Building a superpotential for an ion with a frozen exponential core, one function at a time

In the continuum in three dimensions, H = −½∇² + V(r) in atomic units, with V(r) = −3/r − 2(1/r + 3)e^(−6r). Bound the lowest level E with ℓ = 2 and with ℓ = 4 by factorizing H. Errors are relative to the binding energy.

Bounds are rounded outwards (lower ones down, upper ones up). Errors come from the printed numbers, unless stated otherwise.

For ℓ = 2 and any φ(r), let A = d/dr − 3/r + φ. On reduced radial functions H = ½A†A + L, where L = V + ½(φ′ + 6φ/r − φ²), so E ≥ inf L (Barta), as A†A ≥ 0. If the solution of Au = 0 has a finite norm and energy, it gives the upper bound ⟨L⟩. Maximizing inf L is a convex problem. Of 27 candidate terms, each step adds the one that does best and can be rounded and proved in interval arithmetic, with near ties going to the shorter formula. A few of the others, picked by rank, are compared with it, using unrounded and uncertified optima. The tables give each step's bounds, L at a few radii, and the time to round and prove the lower bound. Errors are measured from the middle of the node count's interval.

1. Alone, 1/(5 + r) leaves an error of 13%. Using 1/√r instead would make it 1.4 times as large, and using e^(−0.1r) instead would make it 1.5 times as large. With φ = 8.4/(5 + r), L = −3/r + 25.2/(r(5 + r)) − 39.48/(5 + r)² − 2e^(−6r)/r − 6e^(−6r) ≥ −0.568, tightest at r ≈ 2.9. Here u = r³ (5 + r)^(−8.4).
2. Adding r e^(−r) removes 79% of the error. That gain would be 93% as large with r/(1 + r²), 4.1% with 1/r and 1.2% with 1/(10 + r). With φ = 9.5/(5 + r) − 1.3r e^(−r), L = −3/r + 28.5/(r(5 + r)) − 49.875/(5 + r)² − 4.55e^(−r) + 0.65r e^(−r) + 12.35r e^(−r)/(5 + r) − 0.845r²e^(−2r) − 2e^(−6r)/r − 6e^(−6r) ≥ −0.515, tightest at r ≈ 1.5 and 3.7. Here u = r³ (5 + r)^(−19/2) exp(−1.3e^(−r) − 1.3r e^(−r)).
3. Adding e^(−0.2r) removes 45% of the error. That gain would be 90% as large with r/√(100 + r²), 60% with a constant and under 1% with 1/r. With φ = 14/(5 + r) − 0.86r e^(−r) − 1.13e^(−0.2r), L = −3/r − 3.39e^(−0.2r)/r + 0.113e^(−0.2r) + 42/(r(5 + r)) − 0.63845e^(−0.4r) + 15.82e^(−0.2r)/(5 + r) − 105/(5 + r)² − 3.01e^(−r) + 0.43r e^(−r) − 0.9718r e^(−1.2r) + 12.04r e^(−r)/(5 + r) − 0.3698r²e^(−2r) − 2e^(−6r)/r − 6e^(−6r) ≥ −0.5085, tightest at r ≈ 3.9.
4. Adding r/(1 + r²) removes 89% of the error. That gain would be 66% as large with 1/r. With φ = 20.5/(5 + r) + 0.2r e^(−r) − 40e^(−0.2r)/17 − 0.99r/(1 + r²), φ′ = −20.5/(5 + r)² + 0.2(1 − r)e^(−r) + 8e^(−0.2r)/17 + 0.99(1 + r)(r − 1)/(1 + r²)² and L ≥ −0.50141, tightest at r ≈ 3.0 and 5.3.

A validated node count gives −0.5005458 < E < −0.5005457.
step | lower | error | upper | error | L(1) | L(2.2) | L(3.3) | L(4.8) | L(8) | time
1 | −0.568 | 13% | −0.481 | 3.9% | 0.084 | −0.534 | −0.562 | −0.500 | −0.366 | 10 ms
2 | −0.515 | 2.9% | −0.4961 | 0.89% | −0.447 | −0.504 | −0.513 | −0.502 | −0.393 | 30 ms
3 | −0.5085 | 1.6% | −0.49972 | 0.16% | −0.4424 | −0.5026 | −0.5066 | −0.5026 | −0.4334 | 60 ms
4 | −0.50141 | 0.17% | −0.500523 | 0.0045% | −0.4766 | −0.50101 | −0.50134 | −0.50131 | −0.49404 | 0.1 s

Refitting without one term multiplies the final unrounded error by 29 (1/(5 + r)), 1.7 (r e^(−r)), 17 (e^(−0.2r)) and 9.1 (r/(1 + r²)). At step 4 the dual optimum (uncertified), the lowest-energy distribution that these terms can't rule out, puts probabilities 0.15, 0.54 and 0.31 at r ≈ 1.58, 2.96 and 5.31. Its ⟨r⟩ ≈ 3.48 and ⟨V⟩ ≈ −1.01 compare with the true 3.49 and −1.00.

For ℓ = 4, L = V + ½(φ′ + 10φ/r − φ²).

1. Alone, 1/(10 + r) leaves an error of 9.4%. Using e^(−0.05r) instead would make it 1.1 times as large, and using 1/√r instead would make it 1.2 times as large. With φ = 11/(10 + r), L = −3/r + 55/(r(10 + r)) − 66/(10 + r)² − 2e^(−6r)/r − 6e^(−6r) ≥ −0.197, tightest at r ≈ 7.9. Here u = r⁵ (10 + r)⁻¹¹.
2. Adding r e^(−0.04r²) removes 64% of the error. That gain would be 97% as large with r/(4 + r²). With φ = 11.65/(10 + r) − 0.09r e^(−0.04r²), L = −3/r − 0.495e^(−0.04r²) + 0.0036r²e^(−0.04r²) + 58.25/(r(10 + r)) − 0.00405r²e^(−0.08r²) + 1.0485r e^(−0.04r²)/(10 + r) − 73.68625/(10 + r)² − 2e^(−6r)/r − 6e^(−6r) ≥ −0.1862, tightest at r ≈ 9.6. Here u = r⁵ (10 + r)^(−11.65) exp(−1.125e^(−0.04r²)).
3. Adding e^(−0.1r) removes 44% of the error. That gain would be 99% as large with r e^(−0.01r²). With φ = 17/(10 + r) − 0.055r e^(−0.04r²) − 0.7e^(−0.1r), φ′ = −17/(10 + r)² + 0.0022(2r² − 25)e^(−0.04r²) + 0.07e^(−0.1r) and L ≥ −0.1835, tightest at r ≈ 4.9 and 9.7.

A validated node count gives −0.180001 < E < −0.180000.
step | lower | error | upper | error | L(4) | L(6.4) | L(8.9) | L(12) | L(20) | time
1 | −0.197 | 9.4% | −0.1721 | 4.4% | −0.105 | −0.190 | −0.195 | −0.178 | −0.132 | 10 ms
2 | −0.1862 | 3.4% | −0.1763 | 2.1% | −0.1765 | −0.1820 | −0.1857 | −0.1797 | −0.1348 | 40 ms
3 | −0.1835 | 1.9% | −0.17931 | 0.38% | −0.1774 | −0.1811 | −0.1830 | −0.1795 | −0.1481 | 60 ms

At step 2 the dual optimum (uncertified), the lowest-energy distribution that these terms can't rule out, puts probabilities 0.13 and 0.87 at r ≈ 4.8 and 9.6. Its ⟨r⟩ ≈ 8.98 and ⟨V⟩ ≈ −0.353 compare with the true 9.17 and −0.360.

These factorizations alone put the excitation energy between 0.3170 and 0.3221.